First stop band for sound in a laminate of four layers

Longitudinal waves cross an infinite laminate of period 1, obeying −(p u′)′ = λ w u with λ = (2πν)². Its layers have thicknesses d = 0.1, 0.2, 0.5 and 0.2, moduli p = 4, 1, 50 and 2, and densities w = 8, 1, 8 and 12. Bound the frequencies ν₁ and ν₂ at the edges of the first gap.

Bounds are rounded outwards (lower ones down, upper ones up). Percentages come from the printed numbers, and those after “at least” are rounded down.

The edges are the two lowest antiperiodic eigenvalues λⱼ = 1/xⱼ, and by Hadamard's theorem the period's transfer matrix has (2 + tr T)/4 = Π(1 − λxⱼ). A layer with r = d/p, m = wd and φ² = λrm multiplies (u, pu′) by [[cos φ, r sin φ/φ], [−λm sin φ/φ, cos φ]]. The running product T is a power series with exact rational coefficients, shown here cut short and rounded:

through layer | r | m | T₁₁ | T₁₂ | T₂₁ | T₂₂
1 | 0.025 | 0.8 | 1 − 0.01λ + 1.6667×10⁻⁵λ² | 0.025 − 8.3333×10⁻⁵λ | −0.8λ + 0.0026667λ² | 1 − 0.01λ + 1.6667×10⁻⁵λ²
2 | 0.2 | 0.2 | 1 − 0.19λ + 0.0018833λ² | 0.225 − 0.0039167λ | −λ + 0.022λ² | 1 − 0.035λ + 0.00033333λ²
3 | 0.01 | 4 | 1 − 0.22λ + 0.0060367λ² | 0.235 − 0.0088333λ | −5λ + 0.82867λ² | 1 − 0.955λ + 0.022767λ²
4 | 0.1 | 2.4 | 1 − 0.84λ + 0.13770λ² | 0.335 − 0.13653λ | −7.4λ + 2.0527λ² | 1 − 1.639λ + 0.18353λ²

The full, unrounded product has
(2 + tr T)/4 ≈ 1 − 0.61975 λ + 0.0803075 λ² − 0.00322201 λ³ + 6.39697×10⁻⁵ λ⁴ − 7.68723×10⁻⁷ λ⁵ + …

The xⱼ are the Green's operator's eigenvalues, all positive, and Newton's identities give its traces sₙ = Σ xⱼⁿ:
s₁ = Σr Σm/4 = 0.335×7.4/4 = 0.61975
s₂ ≈ 0.61975 s₁ − 0.0803075 × 2 ≈ 0.223475
s₃ ≈ 0.61975 s₂ − 0.0803075 s₁ + 0.00322201 × 3 ≈ 0.0983941
s₄ ≈ 0.61975 s₃ − 0.0803075 s₂ + 0.00322201 s₁ − 6.39697×10⁻⁵ × 4 ≈ 0.0447740
s₅ ≈ 0.61975 s₄ − 0.0803075 s₃ + 0.00322201 s₂ − 6.39697×10⁻⁵ s₁ + 7.68723×10⁻⁷ × 5 ≈ 0.0205311

Since x₁ ≤ s₁, ν₁ ≥ 0.202 (Lyapunov, Krein). The ratio sₙ/sₙ₋₁ bounds x₁ from below, being a weighted mean of the xⱼ. Likewise the roots of (s₃ − xs₂)(s₅ − xs₄) = (s₄ − xs₃)² are Ritz values, and bound x₁ and x₂ from below. From these s₂ to s₅, x² − 0.56304x + 0.047548 ≈ 0, so x₁ ≥ 0.45958 and x₂ ≥ 0.103. Each leaves less of s₅ for the other: x₁⁵ + x₂⁵ ≤ s₅, with x₂ ≤ x₁, gives x₁ ≤ 0.45966 and x₂ ≤ 0.124. The exact traces confirm all four. Without rounding, in terms of ν = 1/(2π√x), and ending at other traces, against a true gap of about 0.24826 (uncertified, from the roots of 2 + tr T):

last trace | ν₁ | ν₂ | share of the gap proved
1 | ≥ 0.202 | ≥ 0.285 | none
2 | [0.231, 0.266] | ≥ 0.287 | 8.46%
3 | [0.2342, 0.2399] | ≥ 0.328 | 35.5%
4 | [0.23467, 0.23529] | [0.380, 0.628] | 58.3%
5 | [0.234749, 0.234768] | [0.453, 0.495] | 87.9%
6 | [0.2347526, 0.2347533] | [0.4777, 0.4846] | 97.9%
7 | [0.2347527, 0.2347529] | [0.4821, 0.4833] | 99.6%
8 | [0.2347527, 0.2347528] | [0.48288, 0.48305] | 99.9%
9 | [0.2347527, 0.2347528] | [0.482991, 0.483019] | 99.99%

Nine traces take 55 ms and forbid 0.2347528 < ν < 0.482991, a band 69% as wide as its central frequency. By their upper bounds, the two edges supply at least 74% and 17% of s₁, and 98% and 1.3% of s₃. The travel time is Σ√(rm) ≈ 0.141 + 0.200 + 0.200 + 0.490, so Bragg's condition gives ν ≈ 0.485, above the gap.